Local energies of the ferromagnetic Ising chain in a tilted field

Each site n ∈ ℤ has a spin ½, with Pauli matrices Xₙ, Yₙ, Zₙ, and

H = Σₙ [−ZₙZₙ₊₁ − 0.75 Xₙ − 0.25 Zₙ].

Bound the ground-state energy per site, e, by Barta's inequality with Jastrow functions.

Bounds are rounded outwards (lower ones down, upper ones and ⟨H⟩ up), but a fraction's decimal after ≈ is rounded to the nearest. Gaps come from the printed bounds.

No off-diagonal element in the z basis is positive. The ground state is then nonnegative, so for any ψ > 0, e is an average of the local energy Hψ/ψ per site over configurations, and at least its minimum.

For ψ = 1 the local energy is −2 on the repeated pattern ↑, −1.5 on ↓, 0.25 on ↑↓, −0.5 on ↑↑↓ and −0.875 on ↑↑↑↓, and a search of all patterns finds nothing lower than −2.

For ψ = Πₙ u^((1/2) Zₙ), lowering Zₙ multiplies ψ by u⁻¹.

pattern | local energy | at u = 7/5
↑ | −1.25 − 0.75u⁻¹ | −1.7857
↓ | −0.75 − 0.75u | −1.8000
↑↓ | 1 − 0.375(u⁻¹ + u) | 0.2071
↑↑↓ | 0.25 − 0.5u⁻¹ − 0.25u | −0.4571
↑↓↓↓ | 0.125 − 0.1875u⁻¹ − 0.5625u | −0.7964

Each piece of the local energy depends on at most two consecutive spins, so a configuration is a path through overlapping words, and the lowest is a cycle. The table shows a few, including the lowest from a search of them all, the pattern ↓, so e ≥ −1.8. In units of 1/70, the pieces that depend on a word's last spin and on none later add up to −125 on ↑↑, 14 on ↑↓, 15 on ↓↑, −126 on ↓↓. Each is at least −126.

For ψ = Πₙ u^((1/2) Zₙ) v^((1/2) ZₙZₙ₊₁), lowering Zₙ multiplies ψ by u⁻¹ v^(−Zₙ₋₁ − Zₙ₊₁).

pattern | local energy | at u = 2, v = 3/2
↑ | −1.25 − 0.75u⁻¹v⁻² | −1.4167
↓ | −0.75 − 0.75uv⁻² | −1.4167
↑↓ | 1 − 0.375(u⁻¹v² + uv²) | −1.1094
↑↑↓ | 0.25 − 0.5u⁻¹ − 0.25uv² | −1.1250
↑↑↑↓ | −0.125 − 0.1875(u⁻¹v⁻² + uv²) − 0.375u⁻¹ | −1.1979

With words of three spins, the search finds no cycle below the pattern ↑, so e ≥ −17/12 ≈ −1.4167. In units of 1/96, the pieces that depend on a word's last spin and on none later add up to −136 on ↑↑↑, 84 on ↑↑↓, −252 on ↑↓↑, −216 on ↑↓↓, −156 on ↓↑↑, 39 on ↓↑↓, −72 on ↓↓↑, −136 on ↓↓↓. With V equal to 0 on ↑↑, −136 on ↑↓, −20 on ↓↑, 0 on ↓↓, adding V(word without its first spin) − V(word without its last) brings each to −136 or more.

For ψ = Πₙ u^((1/2) Zₙ) v^((1/2) ZₙZₙ₊₁) w^((1/2) ZₙZₙ₊₂), lowering Zₙ multiplies ψ by u⁻¹ v^(−Zₙ₋₁ − Zₙ₊₁) w^(−Zₙ₋₂ − Zₙ₊₂).

pattern | local energy | at u = 13/6, v = 11/8, w = 7/6
↑ | −1.25 − 0.75u⁻¹v⁻²w⁻² | −1.38451
↓ | −0.75 − 0.75uv⁻²w⁻² | −1.3815
↑↓ | 1 − 0.375(u⁻¹v²w⁻² + uv²w⁻²) | −0.3690
↑↑↓ | 0.25 − 0.5u⁻¹ − 0.25uv²w² | −1.3747
↑↑↓↓ | −0.375(u⁻¹w² + uw²) | −1.3415

With words of five spins, the search finds no cycle below the pattern ↑, so e ≥ −1.3846.

A matrix-product state of bond dimension 8 gives e ≤ −1.377095. Each row below optimizes one factor for every product of z components of its type. The factors printed above were simplified, so a row of the same type can do better. A gap is the distance to −1.377095 as a fraction of |e| ≈ 1.377095.

products | factors | e ≥ | gap | some lowest patterns | ⟨H⟩ in ψ | time
one site | 1 | −1.791 | 30% | ↑, ↓ | −0.890 | 0.01 s
pairs, distance ≤ 1 | 2 | −1.394 | 1.2% | ↑, ↓, ↑↓ | −1.3697 | 0.01 s
pairs, distance ≤ 2 | 3 | −1.3836 | 0.47% | ↑, ↓, ↑↑↓ | −1.3747 | 0.01 s
pairs, distance ≤ 3 | 4 | −1.3815 | 0.32% | ↑, ↓, ↑↑↑↓ | −1.3752 | 0.01 s
pairs, distance ≤ 4 | 5 | −1.3808 | 0.27% | ↑, ↓, ↑↑↑↑↓ | −1.3759 | 0.02 s
pairs, distance ≤ 5 | 6 | −1.3806 | 0.25% | ↑, ↓, ↑↑↑↑↑↓ | −1.37611 | 0.07 s
pairs, distance ≤ 6 | 7 | −1.3804 | 0.24% | ↑, ↓, ↑↑↑↑↑↑↓ | not computed | 0.1 s
degree ≤ 4, distance ≤ 4 | 15 | −1.377113 | 0.0013% | ↑, ↓, ↑↑↑↑↓ | −1.377095 | 0.1 s
degree ≤ 4, distance ≤ 5 | 26 | −1.377101 | 0.00044% | ↑, ↓, ↑↓ | −1.377095 | 0.5 s

So local energies and that state give −1.377101 ≤ e ≤ −1.377095. The lower bound comes from the optimized factors of the row “degree ≤ 4, distance ≤ 5”, by a separate certificate that is not printed. For comparison, locally translation-invariant density matrices on six spins give e ≥ −1.377098 (0.2 s). Altogether, with those density matrices, −1.377098 ≤ e ≤ −1.377095.